7 to 99 fermions held together by a power-law potential

N identical fermions move in the three-dimensional continuum at zero total momentum, with H = Σpᵢ²/2m + Σv(rᵢⱼ) over all pairs and v(r) = −1/√r. Units are ħ = m = 1. They have four spin states. Bound the bottom E of the spectrum when these hold 4 + 1 + 1 + 1, 3 + 3 + 3 + 2, 6 + 4 + 3 + 2 or 35 + 28 + 27 + 9 particles.

Bounds are rounded outwards (lower ones down, upper ones up), with each boson energy in the summary rounded up. Gaps come from the printed numbers.

Pairs. At zero total momentum H is the sum over pairs of ap² + v with a = 2/N (Hall–Post), so an even pair is above that operator's lowest even level, and an odd pair above its lowest odd one (0 if there is none). Even pairs outnumber odd ones by at most Σ(column − row) over the Young diagram whose columns are the spin populations.
Stars. H is also half the sum, over each choice of a central particle, of the others moving independently around it in ap² + v with a = 1/(N − 1) (Lévy-Leblond). They must fill its levels by Pauli's rule. Let Fₙ be the sum of the lowest n states; labels such as 1p count the levels within a partial wave. A spin state with n particles then contributes [(N − n)Fₙ + nFₙ₋₁]/2.
Upper bounds come from determinants of oscillator orbitals, the lowest being exp(−r²/2s), filled in the order x, y, z, xx, xy, xz, yy, …. With Q quanta, their internal kinetic energy is (Q + (3/2)(N − 1))/2s, and their potential energy is a sum of Talmi integrals Iₖ, the means of v in the densities r²ᵏ exp(−r²/2s). As v is concave in r², any tangent α + λr² lies above it, and that solvable problem bounds E from the same side (envelope theory).

N = 4 + 1 + 1 + 1. At a = 2/7 the even and odd levels are at least −0.6651 and −0.4352. The diagram gives 0, so on average at least 10.5 of the 21 pairs are odd, and E ≥ 10.5 × (−0.6651) + 10.5 × (−0.4352) ≥ −11.56. At a = 1/6 the lowest states are at or above −0.7960 (1s) and −0.5209 (1p ×3), so E ≥ 1.5 F₄ + 2 F₃ + 9 F₁ = 1.5 × (−2.3587) + 2 × (−1.8378) + 9 × (−0.7960) ≥ −14.38. The determinant has Q = 3 and ⟨H⟩ = 6/s + (21/2)I₀ + (21/2)I₁. At s = 1.64, I₀, I₁, … ≈ −0.7600, −0.6333, so ⟨H⟩ ≈ 3.66 − 14.63 and E ≤ −10.97. The tangent at r = 2.75 has α ≈ −0.75378 and λ ≈ 0.019935, so E ≤ 21α + 12√(14λ) ≤ −9.48.

N = 3 + 3 + 3 + 2. At a = 2/11 the even and odd levels are at least −0.7733 and −0.5060. The diagram gives 5, so at least 25 of the 55 pairs are odd, and E ≥ 30 × (−0.7733) + 25 × (−0.5060) ≥ −35.85. At a = 1/10 the lowest states are at or above −0.9438 (1s) and −0.6175 (1p ×3), so E ≥ 12 F₃ + 9 F₂ + F₁ = 12 × (−2.1788) + 9 × (−1.5613) + 1 × (−0.9438) ≥ −41.15. The determinant has Q = 7 and ⟨H⟩ = 11/s + (51/2)I₀ + (41/2)I₁ + 9I₂. At s = 1.05, I₀, I₁, … ≈ −0.8496, −0.7080, −0.6372, so ⟨H⟩ ≈ 10.48 − 41.91 and E ≤ −31.43. The tangent at r = 2.32 has α ≈ −0.82067 and λ ≈ 0.030494, so E ≤ 55α + 22√(22λ) ≤ −27.11.

N = 6 + 4 + 3 + 2. At a = 2/15 the even and odd levels are at least −0.8575 and −0.5611. The diagram gives −9, so at least 57 of the 105 pairs are odd, and E ≥ 48 × (−0.8575) + 57 × (−0.5611) ≥ −73.15. At a = 1/14 the lowest states are at or above −1.0558 (1s), −0.6908 (1p ×3), −0.6344 (2s) and −0.5339 (1d ×5), so E ≥ 4.5 F₆ + 3 F₅ + 5.5 F₄ + 8 F₃ + 8 F₂ + F₁ = 4.5 × (−4.2965) + 3 × (−3.7626) + 5.5 × (−3.1282) + 8 × (−2.4374) + 8 × (−1.7466) + 1 × (−1.0558) ≥ −82.36. The determinant has Q = 13 and ⟨H⟩ = 17/s + (75/2)I₀ + (387/8)I₁ + (33/4)I₂ + (87/8)I₃. At s = 0.822, I₀, I₁, … ≈ −0.9032, −0.7527, −0.6774, −0.6290, so ⟨H⟩ ≈ 20.68 − 82.71 and E ≤ −62.03. The tangent at r = 2.15 has α ≈ −0.8525 and λ ≈ 0.03688, so E ≤ 105α + 34√(30λ) ≤ −53.74.

N = 35 + 28 + 27 + 9. At a = 2/99 the even and odd levels are at least −1.609 and −1.053. The diagram gives −1251, so at least 3051 of the 4851 pairs are odd, and E ≥ 1800 × (−1.609) + 3051 × (−1.053) ≥ −6109. At a = 1/98 the lowest states are at or above −2.020 (1s), −1.322 (1p ×3), −1.214 (2s), −1.022 (1d ×5), −0.968 (2p ×3), −0.911 (3s), −0.849 (1f ×7), −0.816 (2d ×5), −0.782 (3p ×3), −0.746 (4s) and −0.734 (1g ×9), so E ≥ 32 F₃₅ + 17.5 F₃₄ + 35.5 F₂₈ + 50 F₂₇ + 13.5 F₂₆ + 45 F₉ + 4.5 F₈ = 32 × (−32.910) + 17.5 × (−32.176) + 35.5 × (−27.712) + 50 × (−26.930) + 13.5 × (−26.148) + 45 × (−11.288) + 4.5 × (−10.266) ≥ −4854. The determinant has Q = 268 and ⟨H⟩ ≈ 207.5/s − 3160/s^(1/4). At s = 0.168, ⟨H⟩ ≈ 1235.1 − 4935.8 and E ≤ −3700. The tangent at r = 1.28 has α ≈ −1.105 and λ ≈ 0.1349, so E ≤ 4851α + 415√(198λ) ≤ −3215.

Summary. The first bound puts every pair in the even level. The gap is between the best lower bound and the upper one, relative to the size of the lower bound.
N | no Pauli rule | parity | stars | upper bound | gap
4 + 1 + 1 + 1 | −13.97 | −11.56 | −14.38 | −10.97 | 5.1% (parity)
3 + 3 + 3 + 2 | −42.54 | −35.85 | −41.15 | −31.43 | 12% (parity)
6 + 4 + 3 + 2 | −90.04 | −73.15 | −82.36 | −62.03 | 15% (parity)
35 + 28 + 27 + 9 | −7806 | −6109 | −4854 | −3700 | 24% (stars)
Subtracting the energy of a Gaussian state of as many bosons proves that antisymmetry costs at least −11.56 + 13.56 = 2.00 for N = 7, −35.85 + 41.29 = 5.44 for N = 11, −73.15 + 87.41 = 14.26 for N = 15 and −4854 + 7575 = 2721 for N = 99.